Density-matrix bounds for H₃GeAsH₂ as its Ge–H2 and Ge–H3 bonds stretch, (6e, 6o)

The model geometry is Cs, with these bond lengths in Å: Ge–As 2.43; Ge–H1 1.54; Ge–H2, Ge–H3 1.54; As–H4, As–H5 1.52. Angles: H1–Ge–As 113°, H2–Ge–As 108°, H4–As–Ge 92°. Dihedrals: H1–Ge–As–H4 46°, H2–Ge–As–H4 167°, H3–Ge–As–H4 −75°. From there Ge–H2 and Ge–H3 are set to r = 1.3, 1.54, 1.8, 2.2, 2.6, 3.1 and 3.9 Å, the pieces moving rigidly. At each point H is the Coulomb Hamiltonian of 6 electrons in the 6 natural orbitals of a ¹A′ CASSCF/def2-SVP solution, with 32 inner orbitals (23 a′, 9 a″) kept full. This finite model is defined by its integrals in double precision, and its lower bounds say nothing about the continuum.

Orbitals at 1.54 Å (Cs labels; main atomic weights):
1 (a′): σ(Ge–H); Ge 4s 34%, H2/H3 1s 31%, H1 1s 16%
2 (a″): σ(Ge–H2, Ge–H3); H2/H3 1s 57%, Ge 4p 42%
3 (a′): σ(Ge–H1); Ge 4p 41%, H1 1s 38%
4 (a′): σ*(Ge–H); Ge 4s 39%, H2/H3 1s 31%
5 (a″): σ*(Ge–H2, Ge–H3); Ge 4p 53%, H2/H3 1s 41%
6 (a′): σ*(Ge–H1); Ge 4p 54%, H1 1s 26%

E(r) is H's lowest singlet eigenvalue, in millihartree (mEh) from −4311.930 hartree. The correlation energy will mean its depth below the restricted Hartree–Fock solution of H that is reached from Φ, the closed-shell determinant of these orbitals with most weight in that state. How do the lower bounds hold up along this path, and do MP2 or coupled cluster fall below them?

Energy bounds are rounded outwards (lower ones down, upper ones up), and MP2, CCSD and CCSD(T) energies towards E. The bounds' gaps, and the percentages that follow, come from the printed numbers.

⟨H⟩ is linear in the one- and two-electron density matrices (the moments), so its minimum under conditions that every state obeys is a lower bound, here certified in interval arithmetic. The minimizing moments are called the optimum. With annihilators a, occupations n = a†a and their total N, ⟨B†B⟩ ≥ 0 for any linear combination B of monomials aa (D), a†a† (Q) or a†a (G). For aaa (T1) or a†aa (T2), the three-electron terms cancel in ⟨B†B + BB†⟩ ≥ 0. The moments are spin-invariant, and obey the sum rules ⟨X(N − 6)⟩ = ⟨XS_z⟩ = 0 for X = 1 or a†a.

Full CI gives the trial state Ψ (¹A′), which is numerically exact, so the gaps below are the lower bounds' own slack.
r | natural occupations | weight of Φ | correlation energy | E ≤
1.3 Å | 1.99 1.98 1.98 0.02 0.01 0.01 | 0.98 | 37.3 | 15.872
1.54 Å | 1.98 1.98 1.97 0.03 0.02 0.02 | 0.97 | 43.4 | −43.318
1.8 Å | 1.98 1.96 1.95 0.05 0.03 0.02 | 0.95 | 54.1 | −19.995
2.2 Å | 1.98 1.91 1.89 0.13 0.08 0.02 | 0.89 | 78.8 | 57.545
2.6 Å | 1.98 1.81 1.74 0.28 0.17 0.02 | 0.78 | 116 | 124.177
3.1 Å | 1.98 1.66 1.44 0.59 0.31 0.02 | 0.58 | 177 | 171.089
3.9 Å | 1.98 1.92 1.01 0.99 0.08 0.02 | 0.48 | 291 | 179.809

Lower bounds, with each gap as a share of the correlation energy:
r | DQ | DQG | DQG+T1 | DQG+T1+T2
1.3 Å | −13.6 (79%) | 12.84 (8.1%) | 15.649 (0.60%) | 15.861 (0.029%)
1.54 Å | −69.8 (61%) | −46.01 (6.2%) | −43.555 (0.55%) | −43.330 (0.028%)
1.8 Å | −49.4 (54%) | −22.92 (5.4%) | −20.298 (0.56%) | −20.011 (0.030%)
2.2 Å | 15.6 (53%) | 54.08 (4.4%) | 57.012 (0.68%) | 57.506 (0.049%)
2.6 Å | 42.5 (70%) | 120.10 (3.5%) | 123.389 (0.68%) | 124.097 (0.069%)
3.1 Å | 9.7 (91%) | 166.87 (2.4%) | 170.209 (0.50%) | 170.988 (0.057%)
3.9 Å | 27.1 (52%) | 178.904 (0.31%) | 179.750 (0.020%) | 179.803 (0.0021%)
mean seconds | 0.06 | 0.1 | 0.2 | 0.8

Next is the DQG optimum, uncertified. An eigenvalue is the least value of a condition's mean square over B with coefficients of norm 1 (– if above −10⁻⁵).
r | DQG gap | largest difference from Ψ's occupations | T1 eigenvalue | T2 eigenvalue | gap closed by T1
1.3 Å | 3.032 | 0.0031 | −0.0029 | −0.0045 | 93%
1.54 Å | 2.692 | 0.0032 | −0.0041 | −0.0066 | 91%
1.8 Å | 2.925 | 0.0027 | −0.0050 | −0.0084 | 90%
2.2 Å | 3.465 | 0.0052 | −0.0077 | −0.012 | 85%
2.6 Å | 4.077 | 0.0091 | −0.014 | −0.021 | 81%
3.1 Å | 4.219 | 0.0058 | −0.014 | −0.020 | 79%
3.9 Å | 0.905 | 0.0058 | −0.0088 | −0.015 | 93%

At 1.54 Å, Ψ has the leading weights |222000⟩ 0.967, |121101⟩ 0.0047, |112110⟩ 0.0044 (digits are occupations of that point's natural orbitals, in order). The DQG optimum violates T1, for example on orbitals 1 [σ(Ge–H)], 3 [σ(Ge–H1)], 4 [σ*(Ge–H)] and 6 [σ*(Ge–H1)]. Take B₁ = a₄↓a₃↑a₁↑ and B₂ = a₆↓a₃↑a₁↑ (braces are anticommutators).
rounded mean of | Ψ | DQG
{B₁†, B₁} = n₁↑n₃↑n₄↓ + (1−n₁↑)(1−n₃↑)(1−n₄↓) = 1 − n₁↑ − n₃↑ − n₄↓ + n₁↑n₃↑ + n₁↑n₄↓ + n₃↑n₄↓ | 0.0050 | 0.0048
{B₂†, B₂} = n₁↑n₃↑n₆↓ + (1−n₁↑)(1−n₃↑)(1−n₆↓) | 0.0016 | 0.0000
{B₁†, B₂} = [n₁↑n₃↑ − (1−n₁↑)(1−n₃↑)]a†₄↓a₆↓ = −(1 − n₁↑ − n₃↑)a†₄↓a₆↓ | 0.0027 | 0.0020
In the last column B₂ has a mean square of about zero, which by Cauchy–Schwarz leaves no room for such a cross term. For B = B₁ − 2B₂, ⟨B†B + BB†⟩ = 0.0048 + 4×0.0000 − 4×0.0020 = −0.0032, against 0.0006 in Ψ. Alone, this 2×2 block gives E ≥ −45.97, closing 1.5% of the gap.

That optimum also violates T2, for example on orbitals 4 [σ*(Ge–H)], 5 [σ*(Ge–H2, Ge–H3)] and 6 [σ*(Ge–H1)]. Take B₁ = a†₄↓a₆↑a₅↑ and B₂ = a†₆↓a₅↑a₄↑.
rounded mean of | Ψ | DQG
{B₁†, B₁} = (1−n₄↓)n₅↑n₆↑ + n₄↓(1−n₅↑)(1−n₆↑) = n₄↓ − n₄↓n₅↑ − n₄↓n₆↑ + n₅↑n₆↑ | 0.0068 | 0.0066
{B₂†, B₂} = n₄↑n₅↑(1−n₆↓) + (1−n₄↑)(1−n₅↑)n₆↓ | 0.0041 | 0.0030
{B₁†, B₂} = [n₅↑ + (1−n₅↑)]a†₆↑a†₆↓a₄↓a₄↑ = a†₆↑a†₆↓a₄↓a₄↑ | 0.0047 | 0.0054
In the last column the cross term's size exceeds the Cauchy–Schwarz limit √(0.0066×0.0030) = 0.0044. For B = B₁ − B₂, ⟨B†B + BB†⟩ = 0.0066 + 0.0030 − 2×0.0054 = −0.0012, against 0.0015 in Ψ. Alone, this 2×2 block gives E ≥ −45.98, closing 1.1% of the gap.

At 3.1 Å, where the DQG gap is largest in mEh, Ψ has the leading weights |222000⟩ 0.583, |211110⟩ 0.161, |220200⟩ 0.133. The DQG optimum violates T1, for example on orbitals 1 [σ(Ge–H1)], 5 [σ*(Ge–H2, Ge–H3)] and 6 [σ*(Ge–H1)]. For B = a₆↓a₅↑a₁↑, {B†, B} = n₁↑n₅↑n₆↓ + (1−n₁↑)(1−n₅↑)(1−n₆↓) = 1 − n₁↑ − n₅↑ − n₆↓ + n₁↑n₅↑ + n₁↑n₆↓ + n₅↑n₆↓ has the mean 0.001 in Ψ, but −0.005 in that optimum. Alone, this inequality gives E ≥ 167.00, closing 3.1% of the gap.

That optimum also violates T2, for example on orbitals 1 [σ(Ge–H1)], 3 [σ(Ge–H2, Ge–H3)] and 6 [σ*(Ge–H1)]. For B = a†₃↓a₆↑a₁↓, {B†, B} = n₁↓(1−n₃↓)n₆↑ + (1−n₁↓)n₃↓(1−n₆↑) = n₃↓ − n₁↓n₃↓ + n₁↓n₆↑ − n₃↓n₆↑ has the mean 0.002 in Ψ, but −0.004 in that optimum. Alone, this inequality gives E ≥ 166.94, closing 1.7% of the gap.

At 3.9 Å, Ψ has the leading weights |222000⟩ 0.480, |220200⟩ 0.469, |202020⟩ 0.019. The DQG optimum violates T1, for example on orbitals 1 [σ(Ge–H1)], 3, 4 [nonbonding], 5 [Ge 4p] and 6 [σ*(Ge–H1)]. Take B₁ = a₆↑a₅↑a₄↓ and B₂ = a₆↑a₃↑a₁↓.
rounded mean of | Ψ | DQG
{B₁†, B₁} = n₄↓n₅↑n₆↑ + (1−n₄↓)(1−n₅↑)(1−n₆↑) = 1 − n₄↓ − n₅↑ − n₆↑ + n₄↓n₅↑ + n₄↓n₆↑ + n₅↑n₆↑ | 0.4806 | 0.4858
{B₂†, B₂} = n₁↓n₃↑n₆↑ + (1−n₁↓)(1−n₃↑)(1−n₆↑) | 0.0011 | −0.0005
{B₁†, B₂} = [n₆↑ + (1−n₆↑)]a†₄↓a†₅↑a₃↑a₁↓ = a†₄↓a†₅↑a₃↑a₁↓ | −0.0007 | −0.0278
The last column's −0.0005 for B₂ is already impossible, and the cross term makes it worse. For B = B₁ + 11B₂, ⟨B†B + BB†⟩ = 0.4858 − 121×0.0005 − 22×0.0278 = −0.1863, against 0.5983 in Ψ. Alone, this 2×2 block, the better of two tried, gives E ≥ 178.907, closing 0.3% of the gap.

MP2, CCSD (iterated from the CISD amplitudes) and CCSD(T) are floating-point values for the same H, on the restricted Hartree–Fock solution that Φ relaxes to. A value below a lower bound is marked with the first rung that shows it. Unmarked values lie above E.
r | HOMO–LUMO gap (hartree) | MP2 | CCSD | CCSD(T)
1.3 Å | 0.98 | 28.0 | 15.958 | 15.898
1.54 Å | 0.91 | −28.0 | −43.198 | −43.277
1.8 Å | 0.71 | 0.9 | −19.78 | −19.910
2.2 Å | 0.49 | 92.2 | 58.23 | 57.82
2.6 Å | 0.35 | 179.8 | 126.3 | 125.00
3.1 Å | 0.24 | 258.7 | 176.7 | 171.45
3.9 Å | 0.10 | 134.0 < DQG | 179.846 | 177.5 < DQG
MP2 is below this H's exact energy at 3.9 Å, by at least 179.803 − 134.0 = 45.803 mEh (16% of the correlation energy). CCSD(T) is below this H's exact energy at 3.9 Å, by at least 179.803 − 177.5 = 2.303 mEh (0.79% of the correlation energy).

One point's lower bound and another's upper bound enclose E(3.9 Å) − E(1.54 Å), which the trial energies put at 223.127.
conditions | at least | at most | width over that
DQG | 178.904 − (−43.318) = 222.222 | 179.809 − (−46.01) = 225.819 | 1.6%
DQG+T1 | 179.750 − (−43.318) = 223.068 | 179.809 − (−43.555) = 223.364 | 0.13%
DQG+T1+T2 | 179.803 − (−43.318) = 223.121 | 179.809 − (−43.330) = 223.139 | 0.0081%
DQG proves that 1.54 Å is the lowest of these points in this orbital space, whereas DQ cannot rule out 1.8 Å.